Random isotopes in a harmonic plane of coupled ladders: the zero-point energy

Atoms of mass 1 on the infinite plane of coupled ladders (a square lattice whose horizontal bonds are, column by column, rungs and links) have one displacement x each. A site has 2 leg bonds, 1 rung bond and 1 link bond. A bond costs ½K(x_i − x_j)², with K = 4 (leg), 2 (rung) and 1 (link). Independently, with probability 1/3, each atom has its mass multiplied by 4.
Bound the quantum ground-state energy per atom, e, with ħ = 1.

Bounds and ranges, including those in percent, are rounded outwards (lower ends down, upper ends up). Gaps and other percentages come from the printed bounds.

Let ξ = 1 or 1/4 be the factor on an atom's inverse mass, so that ξ_k = ⟨ξᵏ⟩ = 3/4, 11/16, 43/64, 171/256, 683/1024. With D the force-constant matrix in mass-weighted coordinates, e = ½ tr √D per atom. This is 1.57314 to 1.57321 if every ξ = 1, and 0.78657 to 0.78661 if every ξ = 1/4. It is jointly concave in the ξ's and, as a trace norm, jointly convex in their square roots. By Jensen's inequality, the uniform crystal with ξ = 3/4 gives e ≤ 1.3625, and that with ξ = 25/36 = ⟨√ξ⟩² gives e ≥ 1.3109. The latter is also the energy of two pure domains, up to rounding.

At most μ₀ = 1 mode per atom can have ω > 0. The moments μ_k = tr Dᵏ per atom are sums over closed walks on the atoms. Staying has the weight 11/m, and stepping along a bond −K/m. Using one atom j times brings a factor ξ_j:
μ₁ = 11ξ₁ = 33/4
μ₂ = 121ξ₂ + 37ξ₁² = 104
μ₃ = 1331ξ₃ + 1221ξ₁ξ₂ = 48763/32
μ₄ = 14641ξ₄ + 17908ξ₁ξ₃ + 9483ξ₂² + 1680ξ₁²ξ₂ + 320ξ₁⁴ = 3076713/128
μ₅ = 161051ξ₅ + 246235ξ₁ξ₄ + 275330ξ₂ξ₃ + 46200ξ₁²ξ₃ + 46200ξ₁ξ₂² + 17600ξ₁³ξ₂ = 203212339/512

Now 2e sums ω over the modes, and μ_k sums ω²ᵏ. By Hölder's inequality, e ≤ ½√(μ₀μ₁) ≤ 1.4362 and e ≥ ½√(μ₁³/μ₂) ≥ 1.1618. Polynomials that are nonnegative for ω ≥ 0 and have no odd power beyond ω, summed over the modes, do better:
(ω − 2)²(ω − 4)²(ω² + 12ω + 44) = ω⁶ − 48ω⁴ + 1200ω² − 3456ω + 2816 ≥ 0, so 6912e ≤ 2816μ₀ + 1200μ₁ − 48μ₂ + μ₃, or e ≤ 1.3380.
ω(ω − 3)²(ω − 4)²(61ω³ + 854ω² + 4309ω + 8232) = 61ω⁸ − 3194ω⁶ + 64621ω⁴ − 762480ω² + 1185408ω ≥ 0, so 2370816e ≥ 762480μ₁ − 64621μ₂ + 3194μ₃ − 61μ₄, or e ≥ 1.2530.

Such polynomials with n double roots need the moments up to μ_2n, and the best roots are Gauss nodes. The moments are exact, from an expansion in the fluctuations of ξ with the listed number of terms.
n | μ_2n/μ_(2n−1) | terms | e ≥ | e ≤ | gap/upper bound | seconds from n − 1 to n
2 | 15.8 | 330 | 1.261 | 1.337 | 5.7% | 0.003
3 | 17.1 | 1812 | 1.2929 | 1.3225 | 2.2% | 0.005
4 | 17.8 | 9186 | 1.3037 | 1.3186 | 1.1% | 0.02
5 | 18.3 | 44430 | 1.3083 | 1.3169 | 0.65% | 0.08
6 | 18.7 | 210348 | 1.3107 | 1.3161 | 0.41% | 0.5
7 | 18.9 | 978666 | 1.3121 | 1.3157 | 0.27% | 3
In all, 1.3121 ≤ e ≤ 1.3157.

The random mixture lies 0.08% to 0.37% above two pure domains, so zero-point motion strictly favours demixing. At other probabilities, with n = 6 or the domains for the lower bound:
probability | μ₁ | μ₂ | e ≥ | e ≤ | excess over domains
0.1 | 10.175 | 141.31 | 1.49448 (domains) | 1.49707 | at most 0.18%
0.25 | 8.9375 | 117.07 | 1.3764 (domains) | 1.3810 | at most 0.33%
0.5 | 6.875 | 78.734375 | 1.1798 (domains) | 1.1855 | at most 0.48%
0.75 | 4.8125 | 43.004 | 0.9832 (domains) | 0.9879 | at most 0.48%
0.9 | 3.575 | 22.814375 | 0.86522 (domains) | 0.86806 | at most 0.33%